Delsarte–Yudin and Cohn–Woo three-point bounds for 40 particles on the sphere S⁴ with the image-screened repulsion 1/r − 1/√(r² + 0.25)

N = 40 classical particles lie on the unit sphere in ℝ⁵, and r is the chord between two. The energy E sums 1/r − 1/√(r² + 0.25) over all 780 pairs, and E₀ is its minimum.

Bounds are rounded outwards (lower ones down, upper ones up). The percentages that pairs and triples leave or close come from the printed bounds.

Write 1/r − 1/√(r² + 0.25) as f(t), with t = x·y = 1 − r²/2. The zonal polynomials of S⁴ are P₁ = t, P₂ = (5t² − 1)/4, P₃ = (7t³ − 3t)/4, P₄ = (21t⁴ − 14t² + 1)/8, P₅ = (33t⁵ − 30t³ + 5t)/8, P₆ = (429t⁶ − 495t⁴ + 135t² − 5)/64, … By the addition theorem, each structure factor S_k = 1 + (1/20) Σ_pairs P_k(t) is a sum of squares. For h = Σ c_k P_k,
E = 800 c₀ − 20 h(1) + Σ_pairs (f − h) + 20 Σ_(k≥1) c_k S_k,
so E₀ ≥ 800 c₀ − 20 h(1) if h ≤ f and c₁, c₂, … ≥ 0.

Where should h touch f? The uniform moments are ⟨t^j⟩ = 0, 1/5, 0, 3/35, 0, 1/21, … If S₁ to S_m vanished, a particle's 39 partners would have Σ t^j = 40⟨t^j⟩ − 1 = −1, 7, −1, 17/7, −1, 19/21, … up to j = m. Rule m, the Gauss or Radau quadrature for these sums, puts w partners at each root t of a polynomial. As f's derivatives are nonnegative, its Hermite interpolant there is an h ≤ f. Each has c_k ≥ 0, and proves E₀ ≥ 20 Σ w f. The last column is the rule's own 1 + Σ w P_(m+1)(t), which no real configuration can make negative. All entries are calculated from the unrounded t and w.
m | polynomial | t (w) | f(t) | lower bound | S_(m+1)
1 | 39t + 1 | −1/39 (39) | 0.03902 | 30.4 | −8.7
2 | (t + 1)(19t − 3) | −1 (6.18), 3/19 (32.82) | 0.01493, 0.05152 | 35.66 | −8.8
3 | 17t² + 2t − 3 | −0.483 (17.97), 0.365 (21.03) | 0.02303, 0.07631 | 40.36 | −2.8
4 | (t + 1)(21t² − 2t − 3) | −1 (1.6), −1/3 (20.25), 3/7 (17.15) | 0.01493, 0.02683, 0.08810 | 41.561 | −1.8
5 | 14t³ + 7t² − 4t − 1 | −0.753 (5.36), −0.206 (18.66), 0.460 (14.98) | 0.01807, 0.03097, 0.09506 | 41.976 | 1.5
At m = 6, the rule has a root outside (−1, 1). Rule 5 has S₇ = 3.6, S₈ = 0.29, S₉ = −0.79, S₁₀ = 1.5, S₁₁ = 1.2. Imposing S_k ≥ 0 up to k = 20 gives 42.012.

For an explicit h of degree 5, round the nodes to −0.75, −0.75, −0.2, −0.2, 0.45, 0.45 (doubled where h is tangent). Calculated unrounded and shown to 6 decimals, f's divided differences are
order 0: 0.018125, 0.018125, 0.031202, 0.031202, 0.0928, 0.0928
order 1: 0.015015, 0.023777, 0.037148, 0.094765, 0.229256
order 2: 0.015932, 0.02431, 0.088643, 0.206909
order 3: 0.015234, 0.05361, 0.181948
order 4: 0.031981, 0.106948
order 5: 0.062473
h = 0.018125 + 0.015015(t + 0.75) + 0.015932(t + 0.75)² + 0.015234(t + 0.75)²(t + 0.2) + 0.031981(t + 0.75)²(t + 0.2)² + 0.062473(t + 0.75)²(t + 0.2)²(t − 0.45)
= 0.040148 + 0.054559t + 0.064285t² + 0.097706t³ + 0.122566t⁴ + 0.062473t⁵
= 0.063511 + 0.111308 P₁ + 0.116796 P₂ + 0.088285 P₃ + 0.046692 P₄ + 0.015145 P₅.
Here f − h = (t + 0.75)²(t + 0.2)²(t − 0.45)² f⁽⁶⁾(ξ)/720 ≥ 0, h(1) = 0.441737 and E₀ ≥ 41.97.

Could real particles follow rule 5? Call its shells A, B, C. The polynomials ℓ_a = Σ ℓ_ak P_k that are 1 on shell a and 0 on the others are 0.1585 − 0.3818 P₁ + 1.2054 P₂, 0.4015 − 0.8062 P₁ − 2.1957 P₂, 0.44 + 1.188 P₁ + 0.9904 P₂. Sums of their products would be uniform averages, so a pair in shell c, at t, would carry 40 Σ ℓ_ak ℓ_bk P_k(t)/n_k − ℓ_a(1)δ_bc − ℓ_b(1)δ_ac triangles with the other sides a and b, where n_k = 1, 5, 14 counts harmonics. The table uses the unrounded t and ℓ, and takes each triangle on one of its sides.
ab on c | Gram determinant | count
AA on A | −1.558 | 0.07
AB on A | −0.412 | −0.184
AC on A | 0.175 | 4.472
BB on A | 0.283 | 8.862
BC on A | 0.321 | 9.984
CC on A | −0.309 | 0.524
BB on B | 0.855 | 7.867
BC on B | 0.743 | 7.252
CC on B | 0.448 | 4.862
CC on C | 0.56 | 7.735
The count is negative for AB on A. The count is positive, although a negative determinant forbids the triangle, for AA on A and CC on A.

For three distinct particles x, y, z let u = x·y, v = x·z, p = y·z − uv and q = (1 − u²)(1 − v²). The zonal polynomials of the azimuths about x become Q₀ = 1, Q₁ = p, Q₂ = (4p² − q)/3, Q₃ = 2p³ − pq, Q₄ = (16p⁴ − 12p²q + q²)/5, Q₅ = (16p⁵ − 16p³q + 3pq²)/3, … Averaged over triples, M_k[i, j] = 38⟨u^i v^j Q_k⟩ + ⟨u^(i+j) (1 − u²)^k⟩ is positive semidefinite, by the same addition theorem, and the Gram determinant requires q ≥ p². A semidefinite program adds this up to total degree D, and interval arithmetic verifies its bound.
D | moments | nearest shells t (w) with w > 0.06, uncertified | lower bound | seconds
10 | 66 | −0.79 (4.1), −0.38 (7.7), −0.13 (12.7), 0.39 (0.2), 0.47 (14.4) | 42.013 | 0.3
12 | 101 | …, −0.41 (6.3), −0.15 (13.6), 0.13 (0.6), 0.45 (9.2), 0.49 (5.3) | 42.028 | 0.7
14 | 146 | …, −0.59 (3.2), −0.31 (7.7), −0.12 (10.6), 0.35 (1.9), 0.47 (12.9) | 42.048 | 8.9
16 | 203 | …, −0.4 (5.8), −0.19 (10.4), −0.02 (3.7), 0.4 (4.7), 0.49 (9.9) | 42.0712 | 43

The best of 1000 numerical descents has, numerically, 3 kinds of site (16 + 16 + 8), with t from −1 to 0.564. Its verified energy gives 42.0712 ≤ E₀ ≤ 42.1574. Random positions average 60.26, so the correlation energy (the amount that the upper bound saves) is 18.10. Pairs alone leave 0.80% of the correlation energy. Triples close 0.7% of that at D = 10, 11.0% at D = 12, 24.8% at D = 14 and 40.7% at D = 16, leaving 0.48%.

At D = 14 the gain over pairs (uncertified) falls to 86% without M₀, 16% without M₁, 31% without M₂, 56% without M₃, 95% without M₄ and 85% without M₅. It stays above 95% without q ≥ p². These tests don't cover the other constraints. At D = 16, S₁ to S₉ are 0, 0.00094, 0, 0.0050, 0.0021, 1.9, 2.7, 0.58, 0.099 in the relaxed optimum (where 0 means under 10⁻⁴) and 0, 0.0027, 0, 0.019, 5.7×10⁻⁵, 2.2, 2.0, 1.0, 0.17 in the trial. On the trial, the certificate's slack comes from penalized triangles (28%), M₄ (25%), M₃ (17%), M₂ (9%), M₀ (8%), M₅ (8%) and smaller terms (5%). No pair's slack can exceed the gap, so interval bounds on it show that a ground state has every r ≥ 0.34.